Two qubits with Heisenberg exchange, and one mode with longitudinal coupling

With Pauli matrices X, Y, Z and an untruncated oscillator a, in units of a's quantum,
H = 1.5(Z₁ + Z₂) + X₁X₂ + Y₁Y₂ + Z₁Z₂ + a†a + 0.8Z₁(a + a†).
Bound the ground energy E from below, by sums of squares and by constraints on the ground state's moments.

Bounds are rounded outwards (lower ones down, upper ones up). Gaps and percentages come from the printed numbers, unless stated otherwise.

H is real and commutes with Z₁Z₂. A Ritz state with up to 8 quanta gives E ≤ −3.14379773, which is S ≈ 0.144 below the uncoupled level at −3.000. Dropping the square A†A with A = 0.8Z₁ + a leaves −0.64 + 1.5(Z₁ + Z₂) + X₁X₂ + Y₁Y₂ + Z₁Z₂, so E ≥ −3.6400, a gap of 3.4 S.

Any other squares A†A may be dropped too, if what remains acts on the qubits alone. Letting A combine a, a† and qubit operators of the same symmetry gives −3.1526, closing 98% of that gap. Further terms in A, the best pair first, with the runners-up in brackets:
X₁X₂a and X₁X₂a†: −3.14465, 99.8% closed (in their place, the pair with Y₁Y₂a would reach about −3.14465 and that with Z₁Z₂a −3.15255).

Pruned and rounded, such a certificate is H = R + Σ Qᵢⱼvᵢ†vⱼ, with Q positive semidefinite and given by its lower triangle:
v = (Z₁, Z₂, iX₁Y₂, iY₁X₂, a, a†, X₁X₂a),
Q = [0.59; −0.14, 0.17; −0.31, 0.14, 0.27; 0.36, −0.19, −0.15, 0.45; 0.3, 0.06, −0.08, 0.08, 0.45; 0.2, −0.11, −0.16, 0.15, 0, 0.12; −0.07, 0.08, −0.05, −0.3, 0, 0, 0.43].
Expanding reproduces H's terms with oscillators, here up to adjoints:
Z₁a: 0.3 + 0.2 + 0.3 = 0.8
a†a: 0.45 + 0.12 + 0.43 = 1
Z₂a: 0.06 − 0.11 + 0.05 = 0
iX₁Y₂a: 0.08 + 0.08 − 0.16 = 0
iY₁X₂a: −0.07 − 0.08 + 0.15 = 0
What remains is R = −1.6 + 1.5(Z₁ + Z₂) + 1.58Z₁Z₂, whose lowest eigenvalue gives E ≥ −3.18. This short version closes 93% of the first gap.

Allowing every A that is linear in the oscillator is the same as minimizing ⟨H⟩ over moments of degree 2 with all ⟨A†A⟩ ≥ 0, and gives −3.14465. An eigenstate also has ⟨[H, O]⟩ = 0, which that optimum violates. Of the most violated cases, these four gain most, with shares from unrounded bounds:
[H, Z₂a] = −0.8Z₁Z₂ − Z₂a − 2i(X₁Y₂a − Y₁X₂a) has the mean −0.0064. Imposed alone, it closes 1.3% of what is left.
[H, Z₁a] = −0.8 − Z₁a + 2i(X₁Y₂a − Y₁X₂a) has the mean 0.0064. Imposed alone, it closes 1.3% of what is left.
[H, iX₁Y₂a] = −0.8Y₁Y₂ + 2(Z₁a − Z₂a) + 3(X₁X₂a − Y₁Y₂a) − iX₁Y₂a − 1.6(Y₁Y₂a² + Y₁Y₂a†a) has the mean 0.0064. Imposed alone, it closes under 1% of what is left.
[H, iY₁X₂a] = 0.8X₁X₂ − 2(Z₁a − Z₂a) + 3(X₁X₂a − Y₁Y₂a) − iY₁X₂a + 1.6(X₁X₂a² + X₁X₂a†a) has the mean −0.0064. Imposed alone, it closes under 1% of what is left.
A ground state has ⟨O†[H, O]⟩ ≥ 0 as well, since O cannot lower its energy. One case limits the fourth moment:
O = a²: ⟨1.6Z₁a†²a + 2a†²a²⟩ ≤ 0.

In the table O runs over the products whose commutator fits the degree, and ⟨Oᵢ†[H, Oⱼ]⟩ is a positive matrix.
constraints | moments | lower bound | gap/S | time
degree 2: squares | 27 | −3.14465 | 0.0059 | 10 ms
and [H, O] | 27 | −3.14413 | 0.0023 | 10 ms
and O†[H, O] | 27 | −3.14413 | 0.0023 | 40 ms
degree 4: squares alone | 65 | −3.14465 | 0.0059 | 30 ms
and O†[H, O] for O = a² | 65 | −3.1438040 | 4.4e-5 | 20 ms
and [H, O] | 65 | −3.1438010 | 2.3e-5 | 30 ms
and O†[H, O] | 65 | −3.14379784* | 7.6e-7 | 90 ms
*Proved, but the solver was too inaccurate to tell whether these constraints give more.
Squares of degree 4 alone gain nothing, as their quartic terms cannot cancel. The solver's residuals are bounded with the ground state's ‖aᵏψ‖ ≤ 0.8ᵏ, which follows from taking those powers for O. Maximizing ⟨H⟩ under the last row's constraints gives E ≤ −3.1437976 with no trial state.

With ⟨H⟩ held below the Ritz bound, the sixth row encloses these moments of the equal mixture of ground states:
moment | first row's optimum (uncertified) | proved
⟨Z₁⟩ | within 1e-4 of 0 | [−0.0001, 0.0001]
⟨Z₂⟩ | within 1e-4 of 0 | [−0.0001, 0.0001]
⟨X₁X₂⟩ | −0.936 | [−0.9372, −0.9370]
⟨Y₁Y₂⟩ | −0.936 | [−0.9372, −0.9370]
⟨Z₁Z₂⟩ | −1.000 | [−1.0000, −0.9999]
⟨Z₁a⟩ | −0.207 | [−0.2036, −0.2035]
⟨a²⟩ | 0.166 | [0.1628, 0.1629]
⟨a†a⟩ | 0.059 | [0.0561, 0.0562]